# Aronszajn's intermediate Hamiltonians, which keep a few squares of a positive perturbation: 6 electrons in 4 orbitals of [O=CHO···H···H]⁻ with H1 1.09 Å from O2 and 1.17 Å from H6

The reacting complex [O=CHO···H···H]⁻, with H1 1.09 Å from O2 and 1.17 Å from H6, in a straight line. We keep 6 electrons in 4 localized RHF/6-31G orbitals, and freeze the other 20. Filled in the mean field: 1 = sp(O2), 2 = σ(H1–H6), 3 = σ(H1–O2). Empty: 4 = σ*(O2–H1–H6). The exchange integrals (pq|pq) listed below are rounded up, to keep the repulsion positive.

H = Σ h_pq E_pq + ½ Σ (pq|rs) (E_pq E_rs − δ_qr E_ps), where E_pq = a†_p↑ a_q↑ + a†_p↓ a_q↓. It is defined by these rounded integrals, in units of 10 millihartree, with h_pq = h_qp and (pq|rs) = (qp|rs) = (rs|pq). Any others are zero.
h11 = −306, h22 = −175, h33 = −335, h44 = −186, h12 = −1, h13 = −28, h14 = −8, h23 = −12, h24 = 28, h34 = −29
(11|11) = 88, (11|22) = 23, (11|33) = 62, (11|44) = 43, (22|22) = 54, (22|33) = 32, (22|44) = 46, (33|33) = 86, (33|44) = 61, (44|44) = 64
(12|12) = 1, (13|13) = 4, (14|14) = 3, (23|23) = 2, (24|24) = 10, (34|34) = 14
(11|12) = 2, (11|13) = 3, (11|14) = −1, (11|23) = −2, (11|24) = −7, (11|34) = 15, (22|12) = −1, (22|14) = 2, (22|23) = 1, (22|24) = 6, (22|34) = −7, (33|13) = 3, (33|14) = 4, (33|24) = −12, (33|34) = 12, (44|12) = −1, (44|13) = 1, (44|14) = 3, (44|23) = 3, (44|24) = −7, (44|34) = −3
(12|14) = −1, (12|34) = 1, (13|14) = 2, (13|34) = 2, (14|24) = −1, (14|34) = −1, (23|24) = −2, (23|34) = −3

Proved bounds are rounded outwards, and the gaps between them come from the printed numbers. Means, estimates and other approximate numbers below are rounded one at a time, so a list of them can miss its exact total in the last digit, and one that shows as zero may just be small.

Let E be the lowest energy of 6 electrons in a singlet. The plan is to write H = B + V, where B's spectrum is known and V is positive, and then to keep just enough of V. We use the whole space to decide what to keep. But the proof needs V's action on only a few states, so it also works when there are infinitely many, provided that B has only finitely many levels, and no continuum, below E. Write n1 = E_11, T12 = E_12 + E_21 and so on.

## A trial state

H is small enough to diagonalize numerically, so we use the ground state and its energy to choose a short trial state, allowing up to nine configurations and 30 determinants in all. For an upper bound, mix these configurations, where |↑2↓2⟩ means a†_1↑ a†_2↑ a†_2↓ a†_3↓ a†_4↑ a†_4↓ acting on the vacuum, and so on:
φ1 = |2220⟩
φ2 = |2202⟩
φ3 = |2022⟩
φ4 = |↑2↓2⟩ − |↓2↑2⟩
φ5 = |0222⟩
φ6 = |2↑↓2⟩ − |2↓↑2⟩
φ7 = |↑22↓⟩ − |↓22↑⟩
The determinant |2220⟩ has the energy −2·306 − 2·175 − 2·335 + 88 + 54 + 86 + 4·23 + 4·62 + 4·32 − 2·1 − 2·4 − 2·2 = −950. By the Slater–Condon rules, the lower triangle of ⟨φi|H + 950|φj⟩ is
φ1: 0
φ2: 14, 242
φ3: 10, 2, 156
φ4: 2, −44, 0, 466
φ5: 3, 4, 1, −44, 266
φ6: 0, −18, −20, 2, 0, 326
φ7: 2, −4, 0, 42, 10, 2, 206
Take ψ = 100 φ1 − 6 φ2 − 6 φ3 − φ4 − φ5 − φ6 − φ7. Then ⟨ψ|H + 950|ψ⟩ = −15412 and ⟨ψ|ψ⟩ = 10079, so E ≤ −950 − 15412/10079 ≤ −951.52.

## Choosing the solvable part

Taking V to be the whole repulsion would leave a lowest energy of about −1708, which is far too low. So put only the repulsion of the density's fluctuation into V. That is ½ Σ (pq|rs) δE_pq δE_rs, with each δE measured from its mean in φ1, and an exact Cholesky factorization shows that it is a sum of squares. What it leaves of H is
−924 − 8 n1 + 9.5 n2 − 28 n3 + 68.5 n4 + T12 − 18.5 T13 − 14.5 T23 + 4.5 T24 + 6.5 T34
Squaring a_p ± a_q and its adjoint bounds each ±T_pq by n_p + n_q, by 4 − n_p − n_q, and so by 2. Use the first if φ1 has fewer than two electrons in p and q, the second if it has more, and otherwise 2. Putting those squares into V too leaves
B = −1082 + 11.5 n1 + 25 n2 + 5 n3 + 68.5 n4

From here on, measure energies from −950, so that the upper bound from ψ is −1.52. With the occupations written in a row, the lowest of B's 10 singlet levels are
−49 for 2220, −5.5 for 2121, 8 for 1221, 14.5 for 2211, 38 for 2022
Each square that we keep will have rank one, so adding it to B can lift only one level past a given energy. So a tight bound needs a square for each level of B below E. If no level lies between E and the energy of ψ, that is two squares.

## Keeping one square

Since V = H − B is positive, the Cauchy–Schwarz inequality gives V ≥ V|ψ⟩⟨ψ|V/⟨ψ|V|ψ⟩. More generally, for several states u,
V ≥ Σ V|u_j⟩ (S⁻¹)_jk ⟨u_k|V, with S_jk = ⟨u_j|V|u_k⟩,
because the difference is (1 − R)† V (1 − R), for R = Σ |u_j⟩ (S⁻¹)_jk ⟨u_k|V. Call B plus the right-hand side H′. It acts on each u just as H does, so it is best to start with a good trial state.
For the normalized ψ, V has a mean of about 46.6, and Vψ has a length of about 47.7, with 98% of its weight on 2220, leaving out any smaller parts.

The lowest levels of H′ are now about −5.68, −1.39 and 8.00. In its lowest state, the part of V that has been left out has a mean of about 76.68.

## The second square

Let w be the lowest state of H′, normalized, and V′ the part of V that is left out. Adding a state χ to the u raises the energy of w by ⟨χ|V′|w⟩²/⟨χ|V′|χ⟩, but the lowest level can't rise past the present second one. For each new square, we evaluate that formula for every configuration of up to six determinants that the u don't already span. The leading candidates are those in the top three, either by that formula or by their weight in w. Here are the leading candidates out of 10 configurations, with computed values.

|2220⟩: weight 0.046 in w, raises its energy by 0.81, new lowest level −5.44
|22↑↓⟩ − |22↓↑⟩: weight 0.000 in w, raises its energy by 1.20, new lowest level −5.50
|2↑2↓⟩ − |2↓2↑⟩: weight 0.954 in w, raises its energy by 76.68, new lowest level −1.61
|2022⟩: weight 0.000 in w, raises its energy by 2.73, new lowest level −4.97

Take χ1 = |2↑2↓⟩ − |2↓2↑⟩. For the normalized χ1, V has a mean of about 80.5, and Vχ1 has a length of about 83.7, with 92% of its weight on 2121, 4.8% on 2022 and 2.1% on 2211, leaving out any smaller parts.

The lowest levels of H′ are now about −1.61, 8.00 and 13.93. In its lowest state, the part of V that has been left out has a mean of about 0.32.
The lowest level is now within about 12% of the upper bound, which is our rule for stopping.

## Proving the bound

Completing squares in two different orders shows that the number of levels of H′ below L is the number of levels of B below L, less the number of negative eigenvalues of the Weinstein–Aronszajn matrix
W_jk = S_jk + ⟨u_j|V (B − L)⁻¹ V|u_k⟩.
Take L = −1.62, which has two levels of B below it. With the states as written, and not normalized, the lower triangle of W is about
ψ: −2421
χ1: −2729, −3143
Gaussian elimination in exact arithmetic, on the unrounded matrix, gives pivots of about −2421 and −67, of which two are negative. So H′ has no level below L, and E ≥ −950 − 1.62 = −951.62.

## Result

So −951.62 ≤ E ≤ −951.52 is proved for this Hamiltonian. The window is 0.10 wide (about 1.0 millihartree), against the 1.52 by which the upper bound lies below the mean-field determinant. Diagonalizing in floating point gives E ≈ −951.56, which isn't part of the proof.

# The same method for one H–H σ bond and two lone pairs of [O=CHO···H···H]⁻ with H1 1.67 Å from O2 and 0.82 Å from H6

The reacting complex [O=CHO···H···H]⁻, with H1 1.67 Å from O2 and 0.82 Å from H6, in a straight line. We keep 6 electrons in 4 localized RHF/6-31G orbitals, and freeze the other 20. Filled in the mean field: 1 = sp(O2), 2 = σ(H1–H6), 3 = p(O2). Empty: 4 = σ*(H1–H6). The exchange integrals (pq|pq) listed below are rounded up, to keep the repulsion positive.

H = Σ h_pq E_pq + ½ Σ (pq|rs) (E_pq E_rs − δ_qr E_ps), where E_pq = a†_p↑ a_q↑ + a†_p↓ a_q↓. It is defined by these rounded integrals, in units of 10 millihartree, with h_pq = h_qp and (pq|rs) = (qp|rs) = (rs|pq). Any others are zero.
h11 = −329, h22 = −196, h33 = −273, h44 = −148, h12 = −8, h13 = −6, h14 = 17, h23 = −7, h24 = −24, h34 = 15
(11|11) = 84, (11|22) = 26, (11|33) = 70, (11|44) = 33, (22|22) = 62, (22|33) = 25, (22|44) = 60, (33|33) = 72, (33|44) = 32, (44|44) = 64
(12|12) = 1, (13|13) = 12, (14|14) = 3, (23|23) = 1, (24|24) = 16, (34|34) = 4
(11|12) = 1, (11|14) = −8, (11|24) = 6, (11|34) = −8, (22|12) = −1, (22|13) = 4, (22|14) = 3, (22|23) = 1, (22|24) = −1, (22|34) = 5, (33|12) = 1, (33|13) = −1, (33|14) = −6, (33|24) = 6, (33|34) = −9, (44|13) = 5, (44|14) = 2, (44|23) = 2, (44|24) = 4, (44|34) = 5
(12|24) = 2, (13|14) = −2, (13|23) = 1, (13|24) = 1, (14|24) = −1, (14|34) = 2, (23|24) = 2, (23|34) = 1

Let E be the lowest energy of 6 electrons in a singlet.

## A trial state

H is small enough to diagonalize numerically, so we use the ground state and its energy to choose a short trial state, allowing up to nine configurations and 30 determinants in all. For an upper bound, mix these configurations, where |2↑2↓⟩ means a†_1↑ a†_1↓ a†_2↑ a†_3↑ a†_3↓ a†_4↓ acting on the vacuum, and so on:
φ1 = |2220⟩
φ2 = |2022⟩
φ3 = |2↑2↓⟩ − |2↓2↑⟩
φ4 = |2202⟩
φ5 = |↑2↓2⟩ − |↓2↑2⟩
φ6 = |↑↓22⟩ − |↓↑22⟩
φ7 = |0222⟩
The determinant |2220⟩ has the energy −2·329 − 2·196 − 2·273 + 84 + 62 + 72 + 4·26 + 4·70 + 4·25 − 2·1 − 2·12 − 2·1 = −922. By the Slater–Condon rules, the lower triangle of ⟨φi|H + 922|φj⟩ is
φ1: 0
φ2: 16, 144
φ3: −4, 6, 170
φ4: 4, 1, −2, 222
φ5: −4, 0, 0, 20, 542
φ6: 2, −10, 4, −2, 4, 364
φ7: 3, 1, 0, 12, 18, −14, 312
Take ψ = 100 φ1 − 11 φ2 + 3 φ3 − 2 φ4 + φ5 − φ6 − φ7. Then ⟨ψ|H + 922|ψ⟩ = −20602 and ⟨ψ|ψ⟩ = 10148, so E ≤ −922 − 20602/10148 ≤ −924.03.

## Choosing the solvable part

Taking V to be the whole repulsion would leave a lowest energy of about −1623, which is far too low. So put only the repulsion of the density's fluctuation into V. That is ½ Σ (pq|rs) δE_pq δE_rs, with each δE measured from its mean in φ1, and an exact Cholesky factorization shows that it is a sum of squares. What it leaves of H is
−920 − 19 n1 − 10 n2 + 16.5 n3 + 58.5 n4 − 6 T12 − 0.5 T13 − 3 T14 − 5.5 T23 − 4 T24 − 7 T34
Squaring a_p ± a_q and its adjoint bounds each ±T_pq by n_p + n_q, by 4 − n_p − n_q, and so by 2. Use the first if φ1 has fewer than two electrons in p and q, the second if it has more, and otherwise 2. Putting those squares into V too leaves
B = −996 − 12.5 n1 + 1.5 n2 + 22.5 n3 + 58.5 n4

From here on, measure energies from −922, so that the upper bound from ψ is −2.03. With the occupations written in a row, the lowest of B's 10 singlet levels are
−51 for 2220, −15 for 2211, 6 for 2121, 20 for 1221, 21 for 2202
Each square that we keep will have rank one, so adding it to B can lift only one level past a given energy. So a tight bound needs a square for each level of B below E. If no level lies between E and the energy of ψ, that is two squares.

## Keeping one square

For the normalized ψ, V has a mean of about 47.4, and Vψ has a length of about 49.2, with 98% of its weight on 2220 and 2.2% on 2022, leaving out any smaller parts.

The lowest levels of H′ are now about −15.00, −2.18 and 6.00. In its lowest state, the part of V that has been left out has a mean of about 94.00.

## The second square

Here are the leading candidates out of 10 configurations, with computed values.

|2220⟩: weight 0.000 in w, raises its energy by 0.01, new lowest level −15.00
|22↑↓⟩ − |22↓↑⟩: weight 1.000 in w, raises its energy by 94.00, new lowest level −2.18
|2202⟩: weight 0.000 in w, raises its energy by 1.96, new lowest level −14.71
|2022⟩: weight 0.000 in w, raises its energy by 0.10, new lowest level −14.95
|↑2↓2⟩ − |↓2↑2⟩: weight 0.000 in w, raises its energy by 0.38, new lowest level −14.91

Take χ1 = |22↑↓⟩ − |22↓↑⟩. For the normalized χ1, V has a mean of about 94.0, and Vχ1 has a length of about 96.8, with 94% of its weight on 2211 and 4.2% on 2202, leaving out any smaller parts.

The lowest levels of H′ are now about −2.18, 5.95 and 18.61. In its lowest state, the part of V that has been left out has a mean of about 0.81.
The lowest level is now within about 12% of the upper bound, which is our rule for stopping.

## Proving the bound

Take L = −2.19, which has two levels of B below it. With the states as written, and not normalized, the lower triangle of W is about
ψ: −53.8
χ1: 27.3, −1149
Gaussian elimination in exact arithmetic, on the unrounded matrix, gives pivots of about −54 and −1135, of which two are negative. So H′ has no level below L, and E ≥ −922 − 2.19 = −924.19.

## Result

So −924.19 ≤ E ≤ −924.03 is proved for this Hamiltonian. The window is 0.16 wide (about 1.6 millihartree), against the 2.03 by which the upper bound lies below the mean-field determinant. Diagonalizing in floating point gives E ≈ −924.06, which isn't part of the proof.

# The same method for one H–H σ bond and two lone pairs of [O=CHO···H···H]⁻ with H1 2.26 Å from O2 and 0.78 Å from H6

The reacting complex [O=CHO···H···H]⁻, with H1 2.26 Å from O2 and 0.78 Å from H6, in a straight line. We keep 6 electrons in 4 localized RHF/6-31G orbitals, and freeze the other 20. Filled in the mean field: 1 = sp(O2), 2 = σ(H1–H6), 3 = p(O2). Empty: 4 = σ*(H1–H6). The exchange integrals (pq|pq) listed below are rounded up, to keep the repulsion positive.

H = Σ h_pq E_pq + ½ Σ (pq|rs) (E_pq E_rs − δ_qr E_ps), where E_pq = a†_p↑ a_q↑ + a†_p↓ a_q↓. It is defined by these rounded integrals, in units of 5 millihartree, with h_pq = h_qp and (pq|rs) = (qp|rs) = (rs|pq). Any others are zero.
h11 = −632, h22 = −367, h33 = −523, h44 = −246, h12 = −6, h13 = −8, h14 = 17, h23 = −5, h24 = −32, h34 = 21
(11|11) = 169, (11|22) = 41, (11|33) = 140, (11|44) = 47, (22|22) = 127, (22|33) = 41, (22|44) = 123, (33|33) = 145, (33|44) = 46, (44|44) = 128
(12|12) = 1, (13|13) = 23, (14|14) = 2, (23|23) = 1, (24|24) = 34, (34|34) = 3
(11|12) = 1, (11|13) = −1, (11|14) = −9, (11|24) = 8, (11|34) = −10, (22|12) = −2, (22|13) = 5, (22|14) = 2, (22|24) = −1, (22|34) = 6, (33|12) = 1, (33|14) = −6, (33|24) = 8, (33|34) = −11, (44|12) = −1, (44|13) = 6, (44|14) = 2, (44|24) = 5, (44|34) = 6
(12|24) = 1, (13|14) = −2, (13|23) = 1, (13|24) = 2, (14|24) = −1, (14|34) = 1, (23|24) = 2

Let E be the lowest energy of 6 electrons in a singlet.

## A trial state

H is small enough to diagonalize numerically, so we use the ground state and its energy to choose a short trial state, allowing up to nine configurations and 30 determinants in all. For an upper bound, mix these configurations, where |22↑↓⟩ means a†_1↑ a†_1↓ a†_2↑ a†_2↓ a†_3↑ a†_4↓ acting on the vacuum, and so on:
φ1 = |2220⟩
φ2 = |2022⟩
φ3 = |22↑↓⟩ − |22↓↑⟩
φ4 = |2↑2↓⟩ − |2↓2↑⟩
The determinant |2220⟩ has the energy −2·632 − 2·367 − 2·523 + 169 + 127 + 145 + 4·41 + 4·140 + 4·41 − 2·1 − 2·23 − 2·1 = −1765. By the Slater–Condon rules, the lower triangle of ⟨φi|H + 1765|φj⟩ is
φ1: 0
φ2: 34, 281
φ3: 4, −4, 294
φ4: −2, 10, 10, 340
Take ψ = 100 φ1 − 12 φ2 − 2 φ3 + φ4. Then ⟨ψ|H + 1765|ψ⟩ = −42092 and ⟨ψ|ψ⟩ = 10154, so E ≤ −1765 − 42092/10154 ≤ −1769.14.

## Choosing the solvable part

Taking V to be the whole repulsion would leave a lowest energy of about −3065, which is far too low. So put only the repulsion of the density's fluctuation into V. That is ½ Σ (pq|rs) δE_pq δE_rs, with each δE measured from its mean in φ1, and an exact Cholesky factorization shows that it is a sum of squares. What it leaves of H is
−1770 − 29.5 n1 − 30.5 n2 + 43 n3 + 102.5 n4 − 5.5 T12 − 6 T14 − 5 T23 − 4 T24 − 6.5 T34
Squaring a_p ± a_q and its adjoint bounds each ±T_pq by n_p + n_q, by 4 − n_p − n_q, and so by 2. Use the first if φ1 has fewer than two electrons in p and q, the second if it has more, and otherwise 2. Putting those squares into V too leaves
B = −1845 − 24 n1 − 20 n2 + 48 n3 + 102.5 n4

From here on, measure energies from −1765, so that the upper bound from ψ is −4.14. With the occupations written in a row, the lowest of B's 10 singlet levels are
−72 for 2220, −17.5 for 2211, 37 for 2202, 50.5 for 2121, 54.5 for 1221
Each square that we keep will have rank one, so adding it to B can lift only one level past a given energy. So a tight bound needs a square for each level of B below E. If no level lies between E and the energy of ψ, that is two squares.

## Keeping one square

For the normalized ψ, V has a mean of about 64.3, and Vψ has a length of about 70.6, with 91% of its weight on 2220 and 8.9% on 2022, leaving out any smaller parts.

The lowest levels of H′ are now about −17.62, −4.25 and 37.17. In its lowest state, the part of V that has been left out has a mean of about 163.39.

## The second square

Here are the leading candidates out of 10 configurations, with computed values.

|2220⟩: weight 0.011 in w, raises its energy by 11.93, new lowest level −9.75
|22↑↓⟩ − |22↓↑⟩: weight 0.989 in w, raises its energy by 163.39, new lowest level −4.36
|2202⟩: weight 0.000 in w, raises its energy by 1.50, new lowest level −17.45
|2022⟩: weight 0.000 in w, raises its energy by 0.04, new lowest level −17.59

Take χ1 = |22↑↓⟩ − |22↓↑⟩. For the normalized χ1, V has a mean of about 164.5, and Vχ1 has a length of about 167.1, with 97% of its weight on 2211 and 2.6% on 2202, leaving out any smaller parts.

The lowest levels of H′ are now about −4.36, 35.10 and 50.43. In its lowest state, the part of V that has been left out has a mean of about 1.48.
The lowest level is now within about 12% of the upper bound, which is our rule for stopping.

## Proving the bound

Take L = −4.37, which has two levels of B below it. With the states as written, and not normalized, the lower triangle of W is about
ψ: −1216
χ1: 2076, −3755
Gaussian elimination in exact arithmetic, on the unrounded matrix, gives pivots of about −1216 and −210, of which two are negative. So H′ has no level below L, and E ≥ −1765 − 4.37 = −1769.37.

## Result

So −1769.37 ≤ E ≤ −1769.14 is proved for this Hamiltonian. The window is 0.23 wide (about 1.1 millihartree), against the 4.14 by which the upper bound lies below the mean-field determinant. Diagonalizing in floating point gives E ≈ −1769.19, which isn't part of the proof.

# The same method for 3 electrons in 4 orbitals of Co(CO)₆ with its Co–C12 bond stretched to 2.35 Å

Co(CO)₆, octahedral at the metal, with its Co–C12 bond stretched from 1.79 to 2.35 Å. Bond lengths in Å: C8–O9 1.15. We keep 3 electrons in 4 localized ROHF/6-31G orbitals of the doublet, and freeze the other 108. Filled in the mean field: 1 = π(C8–O9). Half filled: 2 = p(C2) − p(C4) − p(C6) + p(C8). Empty: 3 = p(C4) + p(C8) − p(O9), 4 = dxy(Co). The exchange integrals (pq|pq) listed below are rounded up, to keep the repulsion positive.

H = Σ h_pq E_pq + ½ Σ (pq|rs) (E_pq E_rs − δ_qr E_ps), where E_pq = a†_p↑ a_q↑ + a†_p↓ a_q↓. It is defined by these rounded integrals, in units of 10 millihartree, with h_pq = h_qp and (pq|rs) = (qp|rs) = (rs|pq). Any others are zero.
h11 = −149, h22 = −61, h33 = −77, h44 = −37, h12 = 5, h13 = 7, h23 = −21
(11|11) = 63, (11|22) = 23, (11|33) = 41, (11|44) = 21, (22|22) = 26, (22|33) = 26, (22|44) = 34, (33|33) = 41, (33|44) = 27, (44|44) = 86
(12|12) = 4, (13|13) = 10, (23|23) = 7, (34|34) = 1
(11|12) = −6, (11|13) = −9, (11|23) = 13, (22|12) = 1, (22|13) = 2, (33|12) = 1, (33|13) = 3, (33|23) = 7, (33|34) = −1, (44|12) = 3, (44|13) = 4
(12|13) = 5, (12|23) = −1

Let E be the lowest energy of 3 electrons in a doublet.

## A trial state

H is small enough to diagonalize numerically, so we use the ground state and its energy to choose a short trial state, allowing up to nine configurations and 30 determinants in all. For an upper bound, mix these configurations, where |2↑00⟩ means a†_1↑ a†_1↓ a†_2↑ acting on the vacuum, and so on:
φ1 = |2↑00⟩
φ2 = |0↑20⟩
φ3 = |02↑0⟩
φ4 = |↑↑↓0⟩ − |↑↓↑0⟩
φ5 = |20↑0⟩
The determinant |2↑00⟩ has the energy −2·149 − 61 + 63 + 2·23 − 4 = −254. By the Slater–Condon rules, the lower triangle of ⟨φi|H + 254|φj⟩ is
φ1: 0
φ2: 10, 125
φ3: −5, 14, 126
φ4: 1, −14, −7, 114
φ5: 0, −5, 4, 0, 14
Take ψ = 100 φ1 − 9 φ2 + 5 φ3 − 2 φ4 − 4 φ5. Then ⟨ψ|H + 254|ψ⟩ = −11589 and ⟨ψ|ψ⟩ = 10130, so E ≤ −254 − 11589/10130 ≤ −255.14.

## Choosing the solvable part

Taking V to be the whole repulsion would leave a lowest energy of about −391, which is far too low. So put only the repulsion of the density's fluctuation into V. That is ½ Σ (pq|rs) δE_pq δE_rs, with each δE measured from its mean in φ1, and an exact Cholesky factorization shows that it is a sum of squares. What it leaves of H is
−185 − 38.5 n1 − 7.5 n2 + 1.5 n3 − 4.5 n4 − 3.5 T12 − 5.5 T13 − T23 + 0.5 T34
Squaring a_p ± a_q and its adjoint bounds each ±T_pq by n_p + n_q, by 4 − n_p − n_q, and so by 2. Use the first if φ1 has fewer than two electrons in p and q, the second if it has more, and otherwise 2. Putting those squares into V too leaves
B = −210 − 35 n1 − 5 n2 − 5 n4

From here on, measure energies from −254, so that the upper bound from ψ is −1.14. With the occupations written in a row, the lowest of B's 20 doublet levels are
−31 for 2100, −31 for 2001, −26 for 2010, −1 for 1200, −1 for 1101 (two states), −1 for 1002
Each square that we keep will have rank one, so adding it to B can lift only one level past a given energy. So a tight bound needs a square for each level of B below E. If no level lies between E and the energy of ψ, that is three squares.

## Keeping one square

For the normalized ψ, V has a mean of about 29.1, and Vψ has a length of about 29.9, with 98% of its weight on 2100, leaving out any smaller parts.

The lowest levels of H′ are now about −31.00, −26.01 and −2.06. In its lowest state, the part of V that has been left out has a mean of about 55.00.

## The second square

Here are the leading candidates out of 20 configurations, with computed values.

|2↑00⟩: weight 0.000 in w, raises its energy by 0.00, new lowest level −31.00
|20↑0⟩: weight 0.000 in w, raises its energy by 0.00, new lowest level −31.00
|200↑⟩: weight 1.000 in w, raises its energy by 55.00, new lowest level −26.01
|0↑↓↑⟩ − |0↓↑↑⟩: weight 0.000 in w, raises its energy by 0.36, new lowest level −30.89
|002↑⟩: weight 0.000 in w, raises its energy by 0.85, new lowest level −30.70

Take χ1 = |200↑⟩. For the normalized χ1, V has a mean of about 55.0, and Vχ1 has a length of about 56.6, with 94% of its weight on 2001, 3.1% on 0021 and 1.6% on 0111, leaving out any smaller parts.

The lowest levels of H′ are now about −26.01, −2.06 and −1.20. In its lowest state, the part of V that has been left out has a mean of about 39.99.

## The third square

|2↑00⟩: weight 0.001 in w, raises its energy by 1.20, new lowest level −25.47
|20↑0⟩: weight 0.999 in w, raises its energy by 39.99, new lowest level −2.08
|0↑20⟩: weight 0.000 in w, raises its energy by 0.25, new lowest level −25.90

Take χ2 = |20↑0⟩. For the normalized χ2, V has a mean of about 40.0, and Vχ2 has a length of about 40.5, with 97% of its weight on 2010 and 1.5% on 0120, leaving out any smaller parts.

The lowest levels of H′ are now about −2.08, −1.20 and −1.00. In its lowest state, the part of V that has been left out has a mean of about 24.59.

## The fourth square

|2↑00⟩: weight 0.542 in w, raises its energy by 1.00, new lowest level −1.83
|↑200⟩: weight 0.450 in w, raises its energy by 24.36, new lowest level −1.21
|↑↓↑0⟩ − |↓↑↑0⟩: weight 0.002 in w, raises its energy by 2.74, new lowest level −1.81
|0↑20⟩: weight 0.003 in w, raises its energy by 0.02, new lowest level −2.08

Take χ3 = |↑200⟩. For the normalized χ3, V has a mean of about 52.0, and Vχ3 has a length of about 56.2, with 86% of its weight on 1200, 8.2% on 1110, 4.6% on 0210 and 1.6% on 1020, leaving out any smaller parts.

The lowest levels of H′ are now about −1.21, −1.20 and −1.00. In its lowest state, the part of V that has been left out has a mean of about 1.49.
The lowest level is now within about 12% of the upper bound, which is our rule for stopping.

## Proving the bound

Take L = −1.21, which has three levels of B below it. With the states as written, and not normalized, the lower triangle of W is about
ψ: 45682
χ1: −1.28, −2.48
χ2: 467, 0, −18.6
χ3: 24371, 0, 248, 12987
Gaussian elimination in exact arithmetic, on the unrounded matrix, gives pivots of about 45682, −2.5, −23 and −15, of which three are negative. So H′ has no level below L, and E ≥ −254 − 1.21 = −255.21.

## Result

So −255.21 ≤ E ≤ −255.14 is proved for this Hamiltonian. The window is 0.07 wide (about 0.70 millihartree), against the 1.14 by which the upper bound lies below the mean-field determinant. Diagonalizing in floating point gives E ≈ −255.17, which isn't part of the proof.

# The same method for 6 electrons in 5 orbitals of the molecule C[SiH]1CN1

The molecule C₂H₇NSi (SMILES C[SiH]1CN1, with its heavy atoms numbered from the left). Bond lengths in Å: C1–Si 1.89; C1–H6 1.09. We keep 6 electrons in 5 localized RHF/cc-pVDZ orbitals, and freeze the other 34. Filled in the mean field: 1 = σ(C1–H6), 2 = σ(C1–Si), 3 = sp(N). Empty: 4 = σ*(C1–Si), 5 = σ*(C1–H6). The exchange integrals (pq|pq) listed below are rounded up, to keep the repulsion positive.

H = Σ h_pq E_pq + ½ Σ (pq|rs) (E_pq E_rs − δ_qr E_ps), where E_pq = a†_p↑ a_q↑ + a†_p↓ a_q↓. It is defined by these rounded integrals, in units of 5 millihartree, with h_pq = h_qp and (pq|rs) = (qp|rs) = (rs|pq). Any others are zero.
h11 = −485, h22 = −475, h33 = −366, h44 = −319, h55 = −313, h12 = −31, h13 = −1, h14 = −11, h15 = −34, h23 = 1, h24 = −37, h25 = −10, h34 = −3, h45 = −8
(11|11) = 136, (11|22) = 80, (11|33) = 29, (11|44) = 71, (11|55) = 125, (22|22) = 120, (22|33) = 39, (22|44) = 96, (22|55) = 81, (33|33) = 136, (33|44) = 48, (33|55) = 29, (44|44) = 87, (44|55) = 72, (55|55) = 126
(12|12) = 4, (14|14) = 3, (15|15) = 31, (23|23) = 1, (24|24) = 21, (25|25) = 5, (34|34) = 4, (35|35) = 1, (45|45) = 4
(11|12) = 4, (11|14) = 2, (11|15) = −1, (11|23) = 2, (11|24) = 19, (11|25) = 5, (11|34) = 4, (11|45) = 1, (22|12) = 4, (22|14) = 4, (22|15) = 18, (22|23) = 2, (22|24) = 13, (22|25) = 1, (22|34) = 5, (33|12) = 1, (33|14) = 1, (33|15) = 2, (33|23) = −1, (33|24) = −6, (33|34) = −13, (33|35) = 1, (44|12) = 3, (44|14) = 3, (44|15) = 15, (44|23) = 1, (44|24) = 8, (44|34) = 4, (55|12) = 2, (55|14) = 1, (55|15) = −2, (55|23) = 2, (55|24) = 21, (55|25) = 3, (55|34) = 4, (55|45) = −1
(12|14) = 3, (12|15) = 1, (12|24) = 1, (12|25) = 3, (12|45) = 3, (14|15) = 1, (14|25) = 2, (14|45) = 3, (15|23) = 1, (15|24) = 8, (15|25) = −1, (15|34) = 1, (15|45) = −1, (23|24) = 2, (24|34) = 1, (25|45) = 3

Let E be the lowest energy of 6 electrons in a singlet.

## A trial state

H is small enough to diagonalize numerically, so we use the ground state and its energy to choose a short trial state, allowing up to nine configurations and 30 determinants in all. For an upper bound, mix these configurations, where |↑↓202⟩ means a†_1↑ a†_2↓ a†_3↑ a†_3↓ a†_5↑ a†_5↓ acting on the vacuum, and so on:
φ1 = |22200⟩
φ2 = |02202⟩
φ3 = |20220⟩
φ4 = |↑↑2↓↓⟩ − 2|↑↓2↑↓⟩ + |↑↓2↓↑⟩ + |↓↑2↑↓⟩ − 2|↓↑2↓↑⟩ + |↓↓2↑↑⟩
φ5 = |20202⟩
φ6 = |↑↓202⟩ − |↓↑202⟩
φ7 = |22020⟩
φ8 = |00222⟩
φ9 = |↑220↓⟩ − |↓220↑⟩
The determinant |22200⟩ has the energy −2·485 − 2·475 − 2·366 + 136 + 120 + 136 + 4·80 + 4·29 + 4·39 − 2·4 − 2·1 = −1678. By the Slater–Condon rules, the lower triangle of ⟨φi|H + 1678|φj⟩ is
φ1: 0
φ2: 31, 334
φ3: 21, 0, 275
φ4: 48, 30, 30, 3852
φ5: 5, 4, 4, −18, 416
φ6: 2, −40, 0, 54, −40, 662
φ7: 4, 0, 1, 0, 0, 0, 395
φ8: 0, 21, 31, 48, 3, 0, 0, 609
φ9: 4, 2, 0, 6, −6, 6, 0, 0, 384
Take ψ = 200 φ1 − 18 φ2 − 15 φ3 − 2 φ4 − 2 φ5 − 2 φ6 − 2 φ7 + 2 φ8 − 2 φ9. Then ⟨ψ|H + 1678|ψ⟩ = −206189 and ⟨ψ|ψ⟩ = 40625, so E ≤ −1678 − 206189/40625 ≤ −1683.07.

## Choosing the solvable part

Taking V to be the whole repulsion would leave a lowest energy of about −2683, which is far too low. So put only the repulsion of the density's fluctuation into V. That is ½ Σ (pq|rs) δE_pq δE_rs, with each δE measured from its mean in φ1, and an exact Cholesky factorization shows that it is a sum of squares. What it leaves of H is
−1376 − 82 n1 − 72.5 n2 − 29 n3 + 51.5 n4 + 73.5 n5 − 16.5 T12 − T13 + 0.5 T14 + 2.5 T15 + 6 T23 + 1.5 T24 − 0.5 T25 − 7.5 T34 + 1.5 T35 − 6 T45
Squaring a_p ± a_q and its adjoint bounds each ±T_pq by n_p + n_q, by 4 − n_p − n_q, and so by 2. Use the first if φ1 has fewer than two electrons in p and q, the second if it has more, and otherwise 2. Putting those squares into V too leaves
B = −1498 − 64.5 n1 − 50 n2 − 22 n3 + 45.5 n4 + 67.5 n5

From here on, measure energies from −1678, so that the upper bound from ψ is −5.07. With the occupations written in a row, the lowest of B's 50 singlet levels are
−93 for 22200, −25.5 for 22110, −3.5 for 22101, 2.5 for 21210, 17 for 12210
Each square that we keep will have rank one, so adding it to B can lift only one level past a given energy. So a tight bound needs a square for each level of B below E. If no level lies between E and the energy of ψ, that is two squares.

## Keeping one square

For the normalized ψ, V has a mean of about 84.3, and Vψ has a length of about 89.6, with 95% of its weight on 22200 and 3.4% on 02202, leaving out any smaller parts.

The lowest levels of H′ are now about −25.50, −6.12 and −2.79. In its lowest state, the part of V that has been left out has a mean of about 163.50.

## The second square

Here are the leading candidates out of 50 configurations, with computed values.

|22200⟩: weight 0.000 in w, raises its energy by 0.00, new lowest level −25.50
|22↑↓0⟩ − |22↓↑0⟩: weight 1.000 in w, raises its energy by 163.50, new lowest level −6.13
|22↑0↓⟩ − |22↓0↑⟩: weight 0.000 in w, raises its energy by 0.26, new lowest level −25.47
|22020⟩: weight 0.000 in w, raises its energy by 1.64, new lowest level −25.24
|02↑↓2⟩ − |02↓↑2⟩: weight 0.000 in w, raises its energy by 4.08, new lowest level −23.39

Take χ1 = |22↑↓0⟩ − |22↓↑0⟩. For the normalized χ1, V has a mean of about 163.5, and Vχ1 has a length of about 170.5, with 92% of its weight on 22110, 3.3% on 02112 and 2.0% on 22020, leaving out any smaller parts.

The lowest levels of H′ are now about −6.13, −2.84 and 2.60. In its lowest state, the part of V that has been left out has a mean of about 42.28.

## The third square

|22200⟩: weight 0.765 in w, raises its energy by 0.00, new lowest level −6.13
|22↑0↓⟩ − |22↓0↑⟩: weight 0.212 in w, raises its energy by 40.54, new lowest level −5.44
|2↑2↓0⟩ − |2↓2↑0⟩: weight 0.009 in w, raises its energy by 1.37, new lowest level −6.05
2|2↑↑↓↓⟩ − |2↑↓↑↓⟩ − |2↑↓↓↑⟩ − |2↓↑↑↓⟩ − |2↓↑↓↑⟩ + 2|2↓↓↑↑⟩: weight 0.000 in w, raises its energy by 0.70, new lowest level −5.96

Take χ2 = |22↑0↓⟩ − |22↓0↑⟩. For the normalized χ2, V has a mean of about 191.5, and Vχ2 has a length of about 197.2, with 94% of its weight on 22101 and 3.1% on 21111, leaving out any smaller parts.

The lowest levels of H′ are now about −5.44, 2.60 and 17.01. In its lowest state, the part of V that has been left out has a mean of about 2.63.
The lowest level is now within about 12% of the upper bound, which is our rule for stopping.

## Proving the bound

Take L = −5.44, which has two levels of B below it. With the states as written, and not normalized, the lower triangle of W is about
ψ: 39056
χ1: −1024, −2236
χ2: 38709, −1282, 38228
Gaussian elimination in exact arithmetic, on the unrounded matrix, gives pivots of about 39056, −2263 and −105, of which two are negative. So H′ has no level below L, and E ≥ −1678 − 5.44 = −1683.44.

## Result

So −1683.44 ≤ E ≤ −1683.07 is proved for this Hamiltonian. The window is 0.37 wide (about 1.9 millihartree), against the 5.07 by which the upper bound lies below the mean-field determinant. Diagonalizing in floating point gives E ≈ −1683.17, which isn't part of the proof.